5 to 45 fermions held together by a linear potential in two dimensions

N identical fermions move in the two-dimensional continuum at zero total momentum, with H = Σpᵢ²/2m + Σv(rᵢⱼ) over all pairs and v(r) = r. Units are ħ = m = 1. They have three spin states. Bound the bottom E of the spectrum when these hold 2 + 2 + 1, 4 + 4 + 4 or 15 + 15 + 15 particles.

Bounds are rounded outwards (lower ones down, upper ones up), with each boson energy in the summary rounded up. Gaps come from the printed numbers.

Pairs. At zero total momentum H is the sum over pairs of ap² + v with a = 2/N (Hall–Post), so an even pair is above that operator's lowest even level, and an odd pair above its lowest odd one. Even pairs outnumber odd ones by at most Σ(column − row) over the Young diagram whose columns are the spin populations.
Stars. H is also half the sum, over each choice of a central particle, of the others moving independently around it in ap² + v with a = 1/(N − 1) (Lévy-Leblond). They must fill its levels by Pauli's rule. Let Fₙ be the sum of the lowest n states; labels such as 1p count the levels within a partial wave. A spin state with n particles then contributes [(N − n)Fₙ + nFₙ₋₁]/2.
Upper bounds come from determinants of oscillator orbitals, the lowest being exp(−r²/2s), filled in the order x, y, xx, xy, …. With Q quanta, their internal kinetic energy is (Q + (N − 1))/2s, and their potential energy is a sum of Talmi integrals Iₖ, the means of v in the densities r²ᵏ exp(−r²/2s). As v is concave in r², any tangent α + λr² lies above it, and that solvable problem bounds E from the same side (envelope theory).

N = 2 + 2 + 1. At a = 2/5 the even and odd levels are at least 1.279 and 2.116. The diagram gives 2, so at least 4 of the 10 pairs are odd, and E ≥ 6 × 1.279 + 4 × 2.116 ≥ 16.13. At a = 1/4 the lowest states are at or above 1.094 (1s) and 1.809 (1p ×2), so E ≥ 3 F₂ + 4 F₁ = 3 × 2.903 + 4 × 1.094 ≥ 13.08. The determinant has Q = 2 and ⟨H⟩ = 3/s + (23/4)I₀ + (7/2)I₁ + (3/4)I₂. At s = 0.53, I₀, I₁, … ≈ 0.912426, 1.36864, 1.71080, so ⟨H⟩ ≈ 5.6604 + 11.3198 and E ≤ 16.99. The tangent at r = 1.22 has α ≈ 0.6100 and λ ≈ 0.4098, so E ≤ 10α + 6√(10λ) ≤ 18.25.

N = 4 + 4 + 4. At a = 1/6 the even and odd levels are at least 0.956 and 1.580. The diagram gives −6, so at least 36 of the 66 pairs are odd, and E ≥ 30 × 0.956 + 36 × 1.580 ≥ 85.5. At a = 1/11 the lowest states are at or above 0.781 (1s), 1.291 (1p ×2) and 1.650 (2s), so E ≥ 12 F₄ + 6 F₃ = 12 × 5.013 + 6 × 3.363 ≥ 80.3. The determinant has Q = 12 and ⟨H⟩ = 11.5/s + (1467/64)I₀ + (465/16)I₁ + (129/32)I₂ + (81/16)I₃ + (315/64)I₄. At s = 0.329, I₀, I₁, … ≈ 0.7189, 1.078, 1.348, 1.573, 1.769, so ⟨H⟩ ≈ 35.0 + 69.9 and E ≤ 104.9. The tangent at r = 1.13 has α ≈ 0.5650 and λ ≈ 0.4425, so E ≤ 66α + 23√(24λ) ≤ 112.3.

N = 15 + 15 + 15. At a = 2/45 the even and odd levels are at least 0.615 and 1.017. The diagram gives −270, so at least 630 of the 990 pairs are odd, and E ≥ 360 × 0.615 + 630 × 1.017 ≥ 862. At a = 1/44 the lowest states are at or above 0.492 (1s), 0.813 (1p ×2), 1.039 (2s), 1.081 (1d ×2), 1.272 (2p ×2), 1.319 (1f ×2), 1.464 (3s), 1.490 (2d ×2) and 1.537 (1g ×2), so E ≥ 45 F₁₅ + 22.5 F₁₄ = 45 × 18.019 + 22.5 × 16.482 ≥ 1181. The determinant has Q = 120 and ⟨H⟩ ≈ 82/s + 2446 √s. At s = 0.165, ⟨H⟩ ≈ 497 + 994 and E ≤ 1491. The tangent at r = 1.07 has α ≈ 0.5350 and λ ≈ 0.4673, so E ≤ 990α + 164√(90λ) ≤ 1594.

Summary. The first bound puts every pair in the even level. The gap is between the best lower bound and the upper one, relative to the trial state's kinetic energy.
N | no Pauli rule | parity | stars | upper bound | gap
2 + 2 + 1 | 12.79 | 16.13 | 13.08 | 16.99 | 15% (parity)
4 + 4 + 4 | 63.0 | 85.5 | 80.3 | 104.9 | 55% (parity)
15 + 15 + 15 | 608 | 862 | 1181 | 1491 | 62% (stars)
Subtracting the energy of a Gaussian state of as many bosons proves that antisymmetry costs at least 16.13 − 12.85 = 3.28 for N = 5, 85.5 − 63.4 = 22.1 for N = 12 and 1181 − 612 = 569 for N = 45.